Gap between bands 1 and 2 in the continuum model of graphene twisted by 2°, with a 20 meV bias

Write wave vectors in the basis of two unit moiré reciprocal vectors, the second 60° anticlockwise of the first, so that G has integer entries and K = (1/3, 1/3). In one valley and in meV, layer 1 has 600 σ·p + 10 with p = k + G + K, and layer 2 has 600 σ·p − 10 with p = k + G − K. Tunnelling from 2 to 1 is T = Σ (70 + 110 σ·n) exp(iq·r), over q = (−1/3, −1/3), (2/3, −1/3), (−1/3, 2/3), where n is q's direction turned anticlockwise by 90°. Number the bands in order as …, −1, 1, …, continuing from the bare cones. Bound Δ = min E₂(k) − max E₁(k).

Bounds, including those on ‖W‖ and |k| below, are rounded outwards (lower ones down, upper ones up). Percentages and bounds on Δ come from the printed numbers.

T is 70 times one sum of three phases on its diagonal, and 110 times two others off it, and the three sums' squared sizes add up to 9. So W, which is all of H but the kinetic term, has ‖W‖ ≤ 3√(70² + 110²) + 10 ≤ 402.

H has no lowest level, so a truncated matrix A gives no bound by itself. In the window |E| < 340, and for |k| ≤ 0.578, an omitted wave keeps a margin d = 600(|G ± K| − 0.578) − 402 − 340. If every d is positive, the omitted block of H − E has an inverse between ±1/d, even while W is being switched on. So by the Schur complement, with N states kept, bands 1 and 2 lie between levels N/2 + 1 and N/2 + 2 of A − R and the same levels of A + R, where R = Σ W|p⟩⟨p|W/d over the omitted states. A bound counts only if it falls inside the window. Where a coarse search puts the edges:

states | least d | E₁ at Γ, in A | certified | E₂ at (0, 1/6), in A | certified
24 | 600(√(7/3) − 0.578) − 742 ≈ −172 | 137.88 | no bound | 180.79 | no bound
48 | 600(√(13/3) − 0.578) − 742 ≈ 160 | 137.41 | [136.86, 137.87] | 180.25 | [179.70, 180.71]
108 | 600(√(25/3) − 0.578) − 742 ≈ 643 | 137.403 | [137.402, 137.403] | 180.242 | [180.241, 180.242]

In A, E₁ is too high with 24 or 48 states, and E₂ is too high with 24 or 48 states. Threefold rotations leave 1/3 of the zone, a polygon with corners Γ = (0, 0), M′ = (1/2, −1/2), M = (0, 1/2), K′ = (2/3, −1/3) and K = (1/3, 1/3).

k | bare cones | E₁ | E₂
Γ | 346, 346 | [137.4, 137.5] | [198.3, 198.4]
M′ | 173, 173 | [58.4, 58.5] | [237.3, 237.4]
K | 0, 346 | [−4.0, −3.9] | [294.7, 294.8]
K′ | 0, 346 | [3.9, 4.0] | [282.7, 282.8]

A is affine in k. On a triangle, the top Ritz value of A + R in the centre's states up to band 1 is convex, and so greatest at a corner. Six triangles give E₁ ≤ 170.6:

corners | top Ritz value there
Γ, M, (1/6, 1/6) | 169.6, 88.2, 79.9
Γ, (1/3, −1/6), K | 170.6, 98.4, 66.7
Γ, M′, (1/3, −1/6) | 168.8, 88.4, 86.3
(1/6, 1/6), M, K | 81.1, 83.7, 7.8
(1/3, −1/6), M′, K′ | 86.4, 86.6, 16.8
(1/3, −1/6), K′, K | 83.1, 56.5, 100.1

For E₂, add to A − R a large multiple of the projector on the centre's states up to band 1. By its rank, the least eigenvalue is still at most the level that bounds E₂. That is concave, and so least at a corner. Six triangles give E₂ ≥ 148.8:

corners | least eigenvalue there
Γ, M, (1/6, 1/6) | 148.8, 179.9, 211.8
Γ, (1/3, −1/6), K | 149.2, 199.0, 231.5
Γ, M′, (1/3, −1/6) | 149.7, 178.7, 203.3
(1/6, 1/6), M, K | 204.4, 207.4, 287.8
(1/3, −1/6), M′, K′ | 197.3, 204.4, 275.5
(1/3, −1/6), K′, K | 208.7, 240.4, 202.5

Conversely, E₁ ≥ 137.40263 at Γ and E₂ ≤ 179.84359 at about (0.194, −0.187), found by the bisection below, so Δ ≤ 42.44096. The slack is the distance to that, as a share of its size. Now bisect the worst cell repeatedly, each half keeping its parent's bound if that is better.

triangles | max E₁ ≤ | min E₂ ≥ | Δ ≥ | slack | time
6 + 6 | 170.6 | 148.8 | −21.8 | 151% | 0.2 s
24 + 24 | 140.0 | 174.3 | 34.3 | 19% | 1.1 s
100 + 100 | 137.41 | 179.73 | 42.32 | 0.29% | 4.5 s
100 + 400 | 137.40276 | 179.84344 | 42.44068 | 0.00066% | 11 s

So 42.44068 ≤ Δ ≤ 42.44096 meV. Discarding the cells whose bounds rule them out puts the maximum within 0.0023 of Γ and the minimum within 0.002 of (0.194, −0.187), up to symmetry, so the gap is indirect.